The spin of two strongly repelling electrons on a ring of 5 sites

The five sites have one orbital each, and the five bonds are 1–2–3–4–5 and 1–5. The Hamiltonian is H = −t Σ hᵢⱼ + U Σ nᵢ↑nᵢ↓, where hᵢⱼ = Σσ (c†ᵢσ cⱼσ + h.c.) hops along a bond. Here t = −1, so energies are in units of |t|.

This finite Hubbard model holds two electrons, and E(S) is its lowest energy with total spin S. Which spin does the ground state have at large U, and from which U on can that be proved?

Each U that suffices for the proof is rounded up (after a tiny safety margin that can shift even round values).

The one-electron levels are −1.61803 (twice), 0.61803 (twice) and 2. The fully polarized state fills the lowest two, for an energy of −3.2361 at any U. Let T be the hopping, P project on states with no doubly occupied site, and Q = 1 − P. At U = ∞ only PTP is left.

S | multiplets in P | in Q | lowest of T | lowest of PTP
0 | 10 | 5 | −3.2361 | −2.6180
1 | 10 | 0 | −3.2361 | −3.2361

The triplet wins at U = ∞, and since that state feels no repulsion, its energy E* ≈ −3.2361 is an upper bound at every U. For another spin, let γ be the height of PTP above E*, and κ the depth of T below E*, so that Q(H − E*)Q ≥ U − κ. With B = QTP, the Schur complement shows that this spin lies above E* once U > κ + ‖B(PTP − E*)⁻¹B†‖, and more crudely once U > κ + ‖B‖²/γ. For S = 0 the crude value is about 0.0000 + 8.00/0.6181. Keeping all of QHQ gives the exact U at which the spin passes E*. Each value is rounded up and verified (<0.01 s in all), and covers every larger U.

S | κ | γ | ‖B‖² | U that suffices: crude | with the resolvent | with all of QHQ
0 | 0.0000 | 0.6181 | 8.00 | 13.0 | 3.24 | 0.01

So the ground state is a triplet for every U ≥ 0.01. The two electrons all fit in the lowest, degenerate level, so κ = 0 and reversing a spin can gain no hopping energy. Each other spin starts at or above E* and is concave in U, so it lies above E* for every U > 0. This is flat-band ferromagnetism. Uncertified values of E(S) − E*, for the spins that depend on U, are:

U | S = 0
0.5 | 0.089
1 | 0.158
2 | 0.258
5 | 0.406
10 | 0.495

Other electron numbers N < 5 go the same way. Near ties at U = ∞ are left undecided. Each other spin listed has no states in Q, and so stays above E* at every U.

N | E* | other S | κ | γ
3 | −3.1654 (S = 1/2) | 3/2 | −0.5474 | 0.5474
4 | −2.000 (S = 0 or 2, within 0.01) | – | – | –